Ground-space overlaps and the gap of a qutrit chain with a matrix-product ground state

On an infinite chain with the states |0⟩, |1⟩, |2⟩, Ω has amplitudes ⋯A(s₁)A(s₂)⋯, where
A(0) = [[2,−1], [3,1]]
A(1) = [[1,1], [1,−1]]
A(2) = [[3,1], [−2,1]]
In H = Σhᵢ, each h projects 2 adjacent sites on the kernel of their density matrix in Ω. Bound the bulk gap Δ.

All bounds are rounded outwards (lower ones down, upper ones up). Percentages come from the printed bounds.

The entries of A(s₁)A(s₂) give the 2-site states that occur in Ω:
(1,1): |00⟩ + |01⟩ + 8|02⟩ + 5|10⟩ + 2|11⟩ + |12⟩ + 9|20⟩ + 4|21⟩ + 7|22⟩
(1,2): −3|00⟩ + 3|01⟩ + |02⟩ + 2|12⟩ − 2|20⟩ + 2|21⟩ + 4|22⟩
(2,1): 9|00⟩ + 4|01⟩ + 7|02⟩ − |10⟩ + 5|12⟩ − |20⟩ − |21⟩ − 8|22⟩
(2,2): −2|00⟩ + 2|01⟩ + 4|02⟩ − 2|10⟩ + 2|11⟩ + 3|20⟩ − 3|21⟩ − |22⟩
They span 4 of 9 dimensions. Products of length 2 span all 2×2 matrices and 3 sites have exactly 4 zero-energy states. So on any longer stretch those differ only by their end indices, and Ω is the infinite chain's only one.

Lower bounds. Let εₘ be the least nonzero level of m consecutive terms with open ends. Terms more than 1 apart commute, so their products are ≥ 0, and ‖h‖ ≤ 1. Squaring the block and adding its translates, as Knabe did, then gives Δ ≥ (mεₘ − 1)/(m − 1), which no length below makes positive. Gosset and Mozgunov's weights j(m + 1 − j) on the terms give (35/32)(ε₅ − 1/7) at m = 5. A semidefinite program also finds a γ for which H² − γH splits into positive m-term pieces and positive distant products, so Δ ≥ γ.
m | largest matrix | εₘ ≥ | Gosset–Mozgunov | unknowns in the program | γ | seconds
2 | 27 | 0.3024 | none | 15 | 0.0467 | 0.01
3 | 81 | 0.2356 | none | 276 | 0.1149 | 0.1
4 | 243 | 0.1960 | none | 3003 | 0.11754 | 10
5 | 729 | 0.1730 | 0.0329 | – | not run | 0.4

The transfer map E(X) = ΣA(s)XA(s)ᵀ is [[14,2,2,3], [1,4,−4,−1], [1,−4,4,−1], [14,0,0,3]] on X₁₁,X₁₂,X₂₁,X₂₂. From (x + 2)(x − 2)(x − 8)(x − 17) = 0 its top eigenvalue is λ = 17, with left eigenvector L = [[238,28], [28,47]] and right R = diag(1, 1). The next in modulus is 8, so the correlation length is 1.33.

Inner products of n-site ground states are entries of Eⁿ:
E²: [[242,28,28,47], [0,34,−30,0], [0,−30,34,0], [238,28,28,51]]
E³: [[4102,484,484,811], [4,256,−256,−4], [4,−256,256,−4], [4102,476,476,811]]
E⁴: [[69750,8204,8204,13771], [0,2056,−2040,0], [0,−2040,2056,0], [69734,8204,8204,13787]]
They fix δ = ‖G_XY G_YZ − G_XYZ‖, where G projects on the zero-energy states of adjacent stretches X, Y, Z. Following Fannes, Nachtergaele and Werner, cover the chain by blocks XY of m terms, s = |X| = |Z| sites apart. Each is at least εₘ(1 − G), and those projectors add up to an operator with gap at least 1 − 2δ. Averaging over the s placements gives Δ ≥ (s/m)εₘ(1 − 2δ):
2+1+2 sites: δ ≤ 0.711, no bound
2+2+2 sites: δ ≤ 0.287, Δ ≥ (2/3)·0.2356·0.426 ≥ 0.0669
3+2+3 sites: δ ≤ 0.298, Δ ≥ (3/4)·0.1960·0.404 ≥ 0.0593
3+3+3 sites: δ ≤ 0.145, Δ ≥ (3/5)·0.1730·0.71 ≥ 0.0736
Nachtergaele's martingale method instead sorts an excitation by the leftmost site Z at which it leaves the ground space. If YZ has n sites and m terms, X is infinite and δ√n < 1, then Δ ≥ εₘ(1 − δ√n)²/m:
∞+2+1 sites: δ ≤ 0.269, δ√3 ≤ 0.466, Δ ≥ 0.3024·0.534²/2 ≥ 0.0431
∞+3+1 sites: δ ≤ 0.13, δ√4 ≤ 0.26, Δ ≥ 0.2356·0.74²/3 ≥ 0.0430
∞+4+1 sites: δ ≤ 0.0604, δ√5 ≤ 0.136, Δ ≥ 0.1960·0.864²/4 ≥ 0.0365
∞+5+1 sites: δ ≤ 0.0285, δ√6 ≤ 0.07, Δ ≥ 0.1730·0.93²/5 ≥ 0.0299

One site has density matrix [[1940,528,1095], [528,570,839], [1095,839,2335]]/4845. A single mode Σₓe^(ikx)(Oₓ − ⟨O⟩)Ω is orthogonal to Ω, so Δ is at most its energy f/S, where f and S are the Fourier sums over all x of ⟨O₀†HOₓ⟩ and of the connected Cₓ = ⟨O₀†Oₓ⟩. Cₓ and S come from unrounded values:
O | ⟨O⟩ | C₀, C₁, C₂ | f | k | S | Δ ≤
|0⟩⟨0| | 388/969 | 0.240, −0.0727, 0.00525 | 0.2193 − 0.08343 cos k | π | 0.3982 | 0.761
|0⟩⟨1| | 0.109 | 0.106, 0.00243, 0.00469 | 0.07204 − 0.01020 cos k | 0 | 0.1229 | 0.504
|0⟩⟨2| | 73/323 | 0.431, 0.171, 0.0628 | 0.2501 + 0.05786 cos k | 0 | 1.008 | 0.306
|1⟩⟨0| | 0.109 | 0.389, 0.00243, 0.00469 | 0.591 − 0.0647 cos k | 0 | 0.406 | 1.30
|1⟩⟨1| | 2/17 | 30/289, 0, 0 | 0.1696 − 0.02136 cos k | 0 | 30/289 | 1.43
|1⟩⟨2| | 0.173 | 0.452, −0.00530, 0.00134 | 0.674 − 0.0789 cos k | 0 | 0.439 | 1.36
|2⟩⟨0| | 73/323 | 0.349, 0.171, 0.0628 | 0.270 + 0.103 cos k | 0 | 0.927 | 0.403
|2⟩⟨1| | 0.173 | 0.0877, −0.00530, 0.00134 | 0.08586 − 0.002840 cos k | π | 0.1028 | 0.863
|2⟩⟨2| | 467/969 | 0.250, −0.0481, 0.00236 | 0.299 − 0.0510 cos k | π | 0.352 | 0.995
Optimizing a plane wave of one tensor that replaces the A's on 1, 2, 3, 4, 5 sites (8, 24, 72, 216, 648 parameters, 3 s) gives Δ ≤ 0.1190, 0.11838, 0.11830, 0.11829, 0.11829 at k = 0.

So 0.11754 ≤ Δ ≤ 0.11829, a width of 0.63% of the upper bound. Overlapping blocks reach 62% of the upper bound, and the martingale method 36%.